Ising model on the breathing pyrochlore lattice, with J₁, J₂, J₄′ and J₅

The infinite breathing pyrochlore lattice has sites (0,0,0), (2,2,0), (2,0,2), (0,2,2), repeated with periods (5,5,0), (5,0,5) and (0,5,5), with metric R² = x² + y² + z². Each site has a spin σ = ±1, and H = Σ J σᵢσⱼ, counting each pair once, with couplings labelled by symmetry class.

class | R² | example | pairs per site
1 | 8 | (0,0,0) to (2,2,0) | 3/2
2 | 18 | (−3,−3,0) to (0,0,0) | 3/2
4′ | 50 | (0,0,0) to (5,5,0) | 3
5 | 58 | (7,−3,0) to (0,0,0) | 3

Bound the ground-state energy per site, E₀, for (J₁, J₂, J₄′, J₅) = (−3, −3, 2, 3), (−3, 1, 1, 1), (3, 3, 3, −2), (5, −2, 1, 1) and (12, 3, −1, −4).

With spatial averages C = ⟨σᵢσⱼ⟩, the energy per site is E = (3/2)J₁C₁ + (3/2)J₂C₂ + 3J₄′C₄′ + 3J₅C₅. An inequality that holds in every state of a small cluster can be averaged over all the cluster's symmetry images. That makes it a linear constraint on these moments in any configuration, periodic or not. Below, a, b, c, … are the values on a cluster's sites, in order, and brackets give the classes of their pairs. Each step adds a constraint that the last optimum violates, and minimizes E again. The steps were picked from a wider search, with the final certificate known.

For (−3, −3, 2, 3), E = −(9/2)C₁ − (9/2)C₂ + 6C₄′ + 9C₅. Term by term, E ≥ −24 at the moments (C₁, C₂, C₄′, C₅) = (1, 1, −1, −1).
On the straight row a (−3,−3,0), b (0,0,0), c (2,2,0) [bc in class 1; ab in 2; ac in 4′], ⟨(a−b+c)²⟩ = 3 − 2C₁ − 2C₂ + 2C₄′ ≥ 1, as the sum is odd, so L₁ = 1 − C₁ − C₂ + C₄′ ≥ 0. It was −2 at the last optimum; now linear programming gives E ≥ −15 at (1, −1, −1, −1).
On the triangle a (0,−3,−3), b (7,−3,0), c (0,0,0) [ac in 2; ab, bc in 5], (a+b+c)² ≥ 1 gives L₂ = 1 + C₂ + 2C₅ ≥ 0. It was −2, but (−1, 1, −1, −1) still reaches −15.
On (0,0,0), (2,2,0), (2,0,2) [all pairs in class 1], (a+b+c)² ≥ 1 gives L₃ = 1 + 3C₁ ≥ 0. It was −2; now E ≥ −14 at (−1/3, 1, −1/3, −1).
On the tetrahedron a (0,0,0), b (−3,−3,0), c (−5,−3,2), d (2,0,2) [bc, da in 1; ab in 2; cd in 5], one of a = b, b ≠ c, c ≠ d, d ≠ a must fail. Their failure rates obey (1 − C₂)/2 + 2(1 + C₁)/2 + (1 + C₅)/2 ≥ 1, or L₄ = 2 + 2C₁ − C₂ + C₅ ≥ 0. It was −2/3; now E ≥ −27/2 at (0, 1, 0, −1).
The certificate is E + 27/2 = 6L₁ + (9/4)L₂ + (3/4)L₄ + (15/4)(1 + C₅), in which no term is negative. From above, a search of periodic cells suggests σ = −1 only where x + y − z ≡ 0, 14 mod 20 (8-site cell). Per cell 6 of 12, 0 of 12, 12 of 24 and 24 of 24 pairs are antiparallel, which matches the optimum, so E₀ = −27/2.
Relative to the ordering energy (a uniformly random configuration’s energy minus this one’s), 27/2, the gap went 78%, 11%, 11%, 3.7%, 0, and dropping one constraint reopens it to 78% (L₁), 11% (L₂) or 3.7% (L₄). For general couplings the multipliers are 3J₄′ on L₁, (3J₁ + 6J₂ + 18J₄′)/4 on L₂, (3J₁ + 6J₄′)/4 on L₄ and (12J₅ − 9J₁ − 12J₂ − 42J₄′)/4 on (1 + C₅). Varying J₄′ alone, the proof holds for 3/2 ≤ J₄′ ≤ 33/14.

For (−3, 1, 1, 1), E = −(9/2)C₁ + (3/2)C₂ + 3C₄′ + 3C₅. With L₁ to L₄, E ≥ −9 at (1, −1, −1, 0).
On (−3,0,−3), (−3,−3,0), (0,0,0) [all pairs in class 2], (a+b+c)² ≥ 1 gives L₅ = 1 + 3C₂ ≥ 0. It was −2; now E ≥ −7 at (1, −1/3, −1/3, −1/3).
The certificate is E + 7 = 3L₁ + (3/2)L₂ + L₅ + (3/2)(1 − C₁). Take σ = −1 only where y ≡ 0 mod 2 (8-site cell). Per cell 0 of 12, 8 of 12, 16 of 24 and 16 of 24 pairs are antiparallel, which matches the optimum, so E₀ = −7.
Relative to the ordering energy, 7, the gap went 29%, 0, and dropping one constraint reopens it to 29% (L₁), 29% (L₂) or 29% (L₅). As C₅ = −1/3 + (1/2)L₂ − (1/6)L₅, any configuration within ε of E₀ has −1/3 − (1/6)ε ≤ C₅ ≤ −1/3 + (1/3)ε.

For (3, 3, 3, −2), E = (9/2)C₁ + (9/2)C₂ + 9C₄′ − 6C₅. With L₁ to L₅, E ≥ −18 at (−1/3, −1/3, −1, 1).
On the sites of L₁, (a+b+c)² ≥ 1 gives L₆ = 1 + C₁ + C₂ + C₄′ ≥ 0. It was −2/3; now E ≥ −15 at (−1/3, 1/3, −1, 1).
On the sites of L₂, (a−b+c)² ≥ 1 gives L₇ = 1 + C₂ − 2C₅ ≥ 0. It was −2/3; now E ≥ −13 at (−1/3, 1/3, −1, 2/3).
On the tetrahedron a (2,2,0), b (5,−5,0), c (5,0,5), d (0,0,0) [da in 1; bc, cd in 4′; ab in 5], one of a = b, b ≠ c, c ≠ d, d ≠ a must fail. Their failure rates obey (1 − C₅)/2 + 2(1 + C₄′)/2 + (1 + C₁)/2 ≥ 1, or L₈ = 2 + C₁ + 2C₄′ − C₅ ≥ 0. It was −1; now E ≥ −11 at (1/3, −1/3, −1, 1/3).
On the tetrahedron a (0,0,0), b (7,0,−3), c (2,5,−3), d (5,5,0) [cd in 2; bc, da in 4′; ab in 5], one of a = b, b ≠ c, c ≠ d, d ≠ a must fail. Their failure rates obey (1 − C₅)/2 + 2(1 + C₄′)/2 + (1 + C₂)/2 ≥ 1, or L₉ = 2 + C₂ + 2C₄′ − C₅ ≥ 0. It was −2/3; now E ≥ −72/7 at (−1/7, −1/7, −5/7, 3/7).
On a (0,−3,−3), b (−3,0,−3), c (−3,−3,0), d (0,0,0), e (2,2,0), f (−5,−3,2), g (2,0,2), k (0,2,2), add these lines, whose means follow the arrows:
  de + dg + dk + eg + ek + gk → 6C₁
  ab + ac + ad + bc + bd + cd → 6C₂
  6af + ak + bg + ce → 9C₄′
  −6fg → −6C₅
  ae + be + bk + cg + ck − 5ag → 0, in a further class 3, with R² = 38
Over 2⁸ states the least sum is −9, so L₁₀ = 3 + 2C₁ + 2C₂ + 3C₄′ − 2C₅ ≥ 0. It was −4/7; now E ≥ −28/3 at (1/9, 1/9, −7/9, 5/9).
On a (5,5,0), b (12,2,0), c (7,2,5), d (0,5,5), e (0,0,0) [bc, de, ea in 4′; ab, cd in 5], one of a = b, b ≠ c, c = d, d ≠ e, e ≠ a must fail. Their failure rates obey 2(1 − C₅)/2 + 3(1 + C₄′)/2 ≥ 1, or L₁₁ = 3 + 3C₄′ − 2C₅ ≥ 0. It was −4/9; now E ≥ −9 at (−1/5, 1/5, −3/5, 3/5).
The certificate is E + 9 = (9/4)L₁₀ + (3/4)L₁₁. Take σ = −1 only at (−3,−3,0), (0,0,0), (−8,2,0), (−5,5,0), (2,0,2), (0,2,2), (7,5,2), (5,7,2), (0,−5,5), (2,−3,5), (−5,0,5), (−3,2,5), (0,−3,7), (−3,0,7), (5,2,7), (2,5,7), with periods (10,10,0), (10,0,10), (0,10,10) (32-site cell). Per cell 24 of 48, 24 of 48, 96 of 96 and 48 of 96 pairs are antiparallel, and the moments are (0, 0, −1, 0), so E₀ = −9.
Relative to the ordering energy, 9, the gap went 100%, 67%, 44%, 22%, 14%, 3.7%, 0, and dropping one constraint reopens it to 14% (L₁₀) or 3.7% (L₁₁). The simpler choice of σ = −1 only where 2x + z ≡ 0, 1, 2, 7, 9, 14, 15, 16 mod 20 (16-site cell) has moments (−1/3, −1/3, −1/3, 1/3), so the certificate's nonzero term is L₁₁ = 4/3, and it lies (3/4)·(4/3) = 1 above the lower bound.

For (5, −2, 1, 1), E = (15/2)C₁ − 3C₂ + 3C₄′ + 3C₅. With L₁ to L₁₁, E ≥ −53/6 at (−1/3, 5/9, −7/9, −7/9).
On the tetrahedron a (5,5,0), b (2,5,−3), c (7,0,−3), d (0,0,0) [ab in 2; bc, da in 4′; cd in 5], one of a = b, b ≠ c, c ≠ d, d ≠ a must fail. Their failure rates obey (1 − C₂)/2 + 2(1 + C₄′)/2 + (1 + C₅)/2 ≥ 1, or L₁₂ = 2 − C₂ + 2C₄′ + C₅ ≥ 0. It was −8/9; now E ≥ −15/2 at (−1/3, 1, −1/3, −1/3).
On (−3,0,−3), (0,0,0), (−5,5,0) [ab in 2; ac in 3; bc in a further class 4, with R² = 50], (a−b+c)² ≥ 1 gives 1 − C₂ + C₃ − C₄ ≥ 0. On (5,2,−3), (0,0,0), (5,5,0) [ac in 2; ab in 3; bc in 4′], (b+c−a)² ≥ 1 gives 1 − C₂ + C₄′ − C₃ ≥ 0. On a (5,−5,0), b (7,−3,0), c (0,0,0), d (2,2,0), e (5,0,5) [ab, cd in 1; be, de in 3; ac, bd in 4; ae, ce in 4′; ad, bc in 5], ⟨(a+b+c+d+e)²⟩ = 5 + 4C₁ + 4C₄′ + 4C₅ + 4C₃ + 4C₄ ≥ 1, so 1 + C₁ + C₄′ + C₅ + C₃ + C₄ ≥ 0. Adding these three with weights 1, 2 and 1 cancels C₃ and C₄ and leaves L₁₃ = 4 + C₁ − 3C₂ + 3C₄′ + C₅ ≥ 0. It was −2/3, but (−1/3, 2/3, −1/3, −2/3) still reaches −15/2.
On a (5,−5,0), b (0,0,0), c (2,2,0), d (2,0,2), e (0,2,2), f (5,0,5), add:
  bc + bd + be + cd + ce + de → 6C₁
  −df → −C₂
  2af − bf → C₄′
  2ac → 2C₅
  cf − ef → 0, in class 3
Over 2⁶ states the least sum is −4, so L₁₄ = 4 + 6C₁ − C₂ + C₄′ + 2C₅ ≥ 0. It was −1/3; now E ≥ −57/8 at (−1/4, 3/4, −1/4, −3/4).
The certificate is E + 57/8 = (3/32)L₄ + (3/32)L₁₂ + (9/16)L₁₃ + (9/8)L₁₄. Take σ = −1 only at (−3,0,−3), (−3,−3,0), (0,0,0), (−8,2,0), (−5,5,0), (−8,0,2), (0,2,2), (−3,5,2), (5,7,2), (−5,0,5), (−3,2,5), (0,5,5), (2,7,5), (0,−3,7), (5,2,7), (2,5,7), with periods (10,10,0), (10,0,10), (0,10,10) (32-site cell). Per cell 30 of 48, 6 of 48, 60 of 96 and 84 of 96 pairs are antiparallel, which matches the optimum, so E₀ = −57/8.
Relative to the ordering energy, 57/8, the gap went 24%, 5.3%, 5.3%, 0, and dropping one constraint reopens it to 0.31% (L₄), 0.13% (L₁₂), 5.3% (L₁₃) or 5.3% (L₁₄). As C₁ = −1/4 − (5/16)L₄ − (5/16)L₁₂ + (1/8)L₁₃ + (1/4)L₁₄, any configuration within ε of E₀ has −1/4 − (10/3)ε ≤ C₁ ≤ −1/4 + (2/9)ε.

For (12, 3, −1, −4), E = 18C₁ + (9/2)C₂ − 3C₄′ − 12C₅. With L₁ to L₁₄, E ≥ −33/2 at (−1/3, 1, 1, 1).
On the sites of L₁, (b+c−a)² ≥ 1 gives L₁₅ = 1 + C₁ − C₂ − C₄′ ≥ 0. It was −4/3; now E ≥ −29/2 at (−1/3, −1/3, 1, 1/3).
On the tetrahedron a (5,0,5), b (5,−5,0), c (2,2,0), d (0,0,0) [cd in 1; ab, da in 4′; bc in 5], one of a = b, b = c, c ≠ d, d = a must fail. Their failure rates obey 2(1 − C₄′)/2 + (1 − C₅)/2 + (1 + C₁)/2 ≥ 1, or L₁₆ = 2 + C₁ − 2C₄′ − C₅ ≥ 0. It was −2/3; now E ≥ −83/6 at (−1/3, 1/9, 5/9, 5/9).
On a (−3,0,−3), b (−3,−3,0), c (0,0,0), d (2,2,0), e (−5,5,0), f (0,2,2), g (−3,2,5) [cd, cf, df in 1; ab, ac, bc, fg in 2; ad, ae, af, bf, cg, ef, eg in 3; bg, ce in 4; bd, dg in 4′; de in 5; ag, be in a further class 6, with R² = 68], ⟨(a−b+c+2d−e+f−g)²⟩ = 10 + 10C₁ − 4C₂ − 8C₄′ − 4C₅, so L₁₇ = 5 + 5C₁ − 2C₂ − 4C₄′ − 2C₅ ≥ 0. It was −2/9; now E ≥ −55/4 at (−1/3, 0, 7/12, 1/2).
On a (−3,−3,0), b (0,0,0), c (2,2,0), d (2,0,2), e (0,2,2) [bc, bd, be, cd, ce, de in 1; ab in 2; ad, ae in 3; ac in 4′], ⟨(b+c+d+e−a)²⟩ = 5 + 12C₁ − 2C₂ − 2C₄′ − 4C₃ ≥ 1, so 2 + 6C₁ − C₂ − C₄′ − 2C₃ ≥ 0. On a (5,0,−5), b (0,5,−5), c (0,0,0), d (2,2,0), e (5,5,0) [cd in 1; de in 2; ad, bd in 3; ab, ac, bc in 4; ae, be, ce in 4′], ⟨(a+b+c+d−e)²⟩ = 5 + 2C₁ − 2C₂ − 6C₄′ + 4C₃ + 6C₄ ≥ 1, so 2 + C₁ − C₂ − 3C₄′ + 2C₃ + 3C₄ ≥ 0. On a (0,−3,−3), b (7,0,−3), c (7,−3,0), d (0,0,0), e (2,2,0) [de in 1; ad, bc in 2; ae, be in 3; ce in 4; ab, ac, bd, cd in 5], ⟨(a−b−c+d+e)²⟩ = 5 + 2C₁ + 4C₂ − 8C₅ − 2C₄ ≥ 1, so 2 + C₁ + 2C₂ − 4C₅ − C₄ ≥ 0. Adding these three with weights 1, 1 and 3 cancels C₃ and C₄ and leaves 10 + 10C₁ + 4C₂ − 4C₄′ − 12C₅ ≥ 0, or L₁₈ = 5 + 5C₁ + 2C₂ − 2C₄′ − 6C₅ ≥ 0. It was −5/6; now E ≥ −25/2 at (−1/3, −1/3, 1/3, 1/3).
The certificate is E + 25/2 = (7/2)L₃ + (3/2)L₇ + (3/2)L₁₈. Take σ = −1 only where y ≡ 0, 7 mod 10 (8-site cell). Per cell 8 of 12, 0 of 12, 16 of 24 and 0 of 24 pairs are antiparallel, and the moments are (−1/3, 1, −1/3, 1), so E₀ = −25/2.
Relative to the ordering energy, 25/2, the gap went 32%, 16%, 11%, 10%, 0, and dropping one constraint reopens it to 29% (L₃), 4.4% (L₇) or 10% (L₁₈). The simpler choice of σ = −1 only where y ≡ 2 mod 5 (4-site cell) has moments (−1/3, −1/3, 1, −1/3), so the certificate's nonzero terms are L₇ = 4/3 and L₁₈ = 8/3, and it lies (3/2)·(4/3) + (3/2)·(8/3) = 6 above the lower bound.

The searches whose results were kept took 1 s.